A strict-correlation bound on the ground state of four electrons hopping on 9 sites of a square lattice

A finite lattice model has four spin-polarized electrons, at most one per site. The sites are A (2,0), B (3,0), C (2,1), D (1,2), E (2,2), F (3,2), G (0,3), H (1,3), J (0,4):

      A B
      C
    D E F
  G H
  J

The softened Coulomb pair energy 180/(r + 1) is rounded to w = 90, 75, 60, 56, 47, 43, 39, 34, 33, 30 at squared distances r² = 1, 2, 4, 5, 8, 10, 13, 18, 20, 25. An attraction −w to each of C, D and E (−130 on the site itself) gives the rounded site energies v = A −206, B −178, C −295, D −295, E −310, F −225, G −178, H −221, J −142. With n_i counting the particles on site i, the Hamiltonian is Ĥ = T + Σ v_i n_i + W, where W is the total repulsion and T hops with amplitude −t = −5 along the bonds AB, AC, CE, DE, DH, EF, GH, GJ. E₀ is its lowest eigenvalue.

Bounds are rounded outwards (lower ones down, upper ones up). Gaps come from the printed numbers.

The pair energies are
   B  C  D  E  F  G  H  J
A 90 90 56 60 56 39 43 33
B    75 47 56 60 34 39 30
C       75 90 75 47 56 39
D          90 60 75 90 56
E             90 56 75 47
F                43 56 39
G                   90 90
H                      75

Upper bounds. Without hopping, a best configuration (list of occupied sites) is ACDE, with repulsion 90 + 56 + 60 + 75 + 90 + 90 = 461 and site energy −1106, so E₀ ≤ −645. A trial vector from diagonalizing 126 states gives E₀ ≤ −654.146, with ⟨n⟩ = A 0.03, B 0.0004, C 0.97, D 0.99, E 0.96, F 0.04, G 0.50, H 0.26, J 0.24 (rounding makes them total 3.99). Gaps are relative to the 9.146 that hopping gains.

Lower bounds. For any potential u, Ĥ = (T + Σ (v_i + u_i) n_i) + (W − Σ u_i n_i). The first part describes free fermions, and is at least the sum of its lowest filled levels, which are rounded down here. The second is classical, and is at least its minimum over the 126 configurations.
1. Take u = 0. The filled levels sum to −313.088 − 295.310 − 292.519 − 224.705 = −1125.622. The classical minimum is 292, at BDFJ. So E₀ ≥ −833.622 (gap 1962%).
2. Take u = −v, which leaves bare hopping. The filled levels sum to −10.077 − 7.741 − 5.715 − 2.429 = −25.962. The classical minimum is 461 − 1106 = −645, at ACDE (tied with BCDE, CDEF, CDEG, CDEH and CDEJ). So E₀ ≥ −670.962 (gap 184%).
3. Take the mean field of the trial occupations, Σ_{j≠i} w_ij ⟨n_j⟩, rounded and shifted: u = (36, 7, 9, 33, 36, 61, 17, 77, 0). The filled levels sum to −288.139 − 274.225 − 260.294 − 175.425 = −998.083. The classical minimum is 302 − 174 = 128, at AFHJ. So E₀ ≥ −870.083 (gap 2361%).
4. Maximize over u, which is Kohn–Sham theory with the strictly correlated functional, and round: u = (60, 36, 122, 122, 141, 77, 36, 79, 0). The filled levels sum to −179.105 − 173.864 − 165.045 − 148.831 = −666.845. The classical minimum is 414 − 402 = 12, at ACEH (tied with ADEF, ADEH, BCDE, CDEG, CDEH, CDEJ and CDFH). So E₀ ≥ −654.845 (gap 7.6%).

Before u is rounded, mixtures of the free ground states and of the classical minima share one density, A 0.06, B 0.01, C 0.96, D 0.98, E 0.94, F 0.06, G 0.49, H 0.23, J 0.26 (uncertified; rounding makes them total 3.99). The gap of 0.699 has two sources: the trial vector lies 0.262 above step 4's sum of levels and 0.437 above its classical minimum. Eight of the vector's likeliest configurations are
configuration | repulsion W | Σu | W − Σu above its minimum | probability
CDEG | 75 + 90 + 47 + 90 + 75 + 56 = 433 | 421 | 0 | 0.472
CDEH | 75 + 90 + 56 + 90 + 90 + 75 = 476 | 464 | 0 | 0.232
CDEJ | 75 + 90 + 39 + 90 + 56 + 47 = 397 | 385 | 0 | 0.230
CDFG | 75 + 75 + 47 + 60 + 75 + 43 = 375 | 357 | 6 | 0.016
ADEG | 56 + 60 + 39 + 90 + 75 + 56 = 376 | 359 | 5 | 0.012
CDFH | 75 + 75 + 56 + 60 + 90 + 56 = 412 | 400 | 0 | 0.012
ADEH | 56 + 60 + 43 + 90 + 90 + 75 = 414 | 402 | 0 | 0.0076
CDFJ | 75 + 75 + 39 + 60 + 56 + 39 = 344 | 321 | 11 | 0.0060

Changing the hopping, with u optimized anew and each gap relative to that hopping's gain:
t | E₀ ≥, with u = 0 | E₀ ≥, best u | E₀ ≤ | gap
2 | −833.1 | −648.293 | −648.162 | 4.1%
5 | −833.7 | −654.845 | −654.146 | 7.6%
20 | −848.0 | −708.72 | −703.32 | 9.3%
50 | −941.3 | −848.48 | −841.39 | 3.6%
200 | −1671.6 | −1613.17 | −1605.38 | 0.81%